Diffusion coefficient of a generalized exclusion process with up to 2 particles a site

Each site of an infinite chain holds 0 to 2 particles. Strings of adjacent sites change at these rates:
10 ⇌ 01: 2 both ways
11 ⇌ 02: 2 forward, 1 back
20 ⇌ 11: 1 forward, 2 back
21 ⇌ 12: 2 both ways
In equilibrium the sites are independent, and 0, 1, 2 have probabilities 1/2, 1/4, 1/4. Particles are conserved, so there is no gap: if nothing else is conserved, hydrodynamics predicts that a wave of small wave number k relaxes at the rate Dk². Bound the Green–Kubo coefficient D.

Bounds are rounded outwards (lower ones down, upper ones up). Percentages come from the printed bounds, and the one after “at least” is rounded down.

The density is 3/4, and the particle number's variance per site is χ = 11/16. By the Varadhan–Spohn formula, Dχ is the infimum of ΣPc(d + δG)². The sum is over the forward moves, of probability P, rate c and particle displacement d, and δG is the change in any weighted count G of local patterns. G = 0 gives Dχ ≤ (1/8)(2) + (1/16)(2) + (1/8) + (1/16)(2) = 5/8, so D ≤ 10/11.

Upper bounds. Let N count a pattern, with * for any site. Scaling one count optimally removes b²/A, where b = ΣPc·d·δG and A = ΣPc·δG². For G = N(12) − N(21), the flux Pc splits by (d, δG) as (1, −1): 3/32, (1, 0): 19/64, (1, 1): 3/16, (1, 2): 3/64. The distinct gains from a pattern of up to 3 sites that contains no 0, alone or less its mirror image:
G | b | A | D ≤
N(12) | 3/32 | 7/32 | 0.8507
N(112) | 3/128 | 1/8 | 0.9027
N(122) | 3/128 | 17/256 | 0.8971
N(12) − N(21) | 3/16 | 15/32 | 0.8000
N(112) − N(211) | 3/64 | 93/512 | 0.8915
N(122) − N(221) | 3/64 | 57/512 | 0.8804
Together, N(12) − N(21), N(1*2) − N(2*1) and N(112) − N(211) have A = [[240,−48,60], [−48,272,86], [60,86,93]]/512 and b = (3/16, 0, 3/64). The weights −A⁻¹b = (−0.471, −0.138, 0.173) remove b·A⁻¹b, and give D ≤ 0.7925.

Lower bounds. Take other reversible rates a, of either sign, on the same moves, such that forward minus backward rates in a window equal h(window less its last site) − h(window less its first). Then ΣPa·δG = 0 for every G, and Cauchy–Schwarz gives Dχ ≥ (ΣPad)²/Σ(Pa²/c).
With each rule padded to 2 sites, take a = 6 for 10→01, 14 for 11→02, 7 for 20→11, 1 for 21→12. Then h = 6[1] + 7[2], where brackets test a pattern. So Dχ ≥ (41/16)²/(465/32), and D ≥ 0.6572.
With each rule padded to 4 sites, take a = 9 for 0100→0010, 12 for 0101→0011, 7 for 0102→0012, 12 for 1100→1010, 15 for 1101→1011, 10 for 1102→1012, 7 for 2100→2010, 10 for 2101→2011, 5 for 2102→2012, 14 for 0110→0020, 18 for 0111→0021, 20 for 0112→0022, 10 for 1110→1020, 14 for 1111→1021, 16 for 1112→1022, 8 for 2110→2020, 12 for 2111→2021, 14 for 2112→2022, 7 for 0200→0110, 5 for 0201→0111, 4 for 0202→0112, 9 for 1200→1110, 7 for 1201→1111, 6 for 1202→1112, 10 for 2200→2110, 8 for 2201→2111, 7 for 2202→2112, 2 for 0210→0120, 9 for 0211→0121, 3 for 0212→0122, 9 for 1210→1120, 16 for 1211→1121, 10 for 1212→1122, 3 for 2210→2120, 10 for 2211→2121, 4 for 2212→2122. Then h = 9[*1*] + 3[*11] − 2[*12] + 7[*2*] + 2[*21] + 3[*22] − 3[1*1] + 2[1*2] + 3[11*] − 8[111] − 12[112] + 2[12*] + 8[121] − 4[122] + 2[2*1] + 3[2*2] − 2[21*] − 12[211] − 2[212] + 3[22*] − 4[221] − 6[222]. So Dχ ≥ (53/16)²/(2661/128), and D ≥ 0.7677.

Optimizing over all patterns, or all such rates, within a window:
sites | independent choices of a | D ≥ | D ≤ | seconds
2 | 2 | 0.6573 | 0.8000 | <0.01
3 | 2 | 0.6573 | 0.7925 | 0.01
4 | 8 | 0.7682 | 0.7912 | 0.2
5 | 16 | 0.7719 | 0.7909 | 1
6 | 54 | 0.7858 | – | 0.7

So 0.7858 ≤ D ≤ 0.7909, a width of 0.64% of the upper bound. The uncorrelated estimate G = 0 is too high by at least 14%. With the same rates at other densities (a on 5 sites, G on 4):
density | bound from G = 0 | D ≥ | D ≤
11/172 | 1.541 | 1.528 | 1.530
5/22 | 1.163 | 1.105 | 1.112
3/2 | 0.9715 | 0.8611 | 0.8749
171/92 | 1.304 | 1.268 | 1.272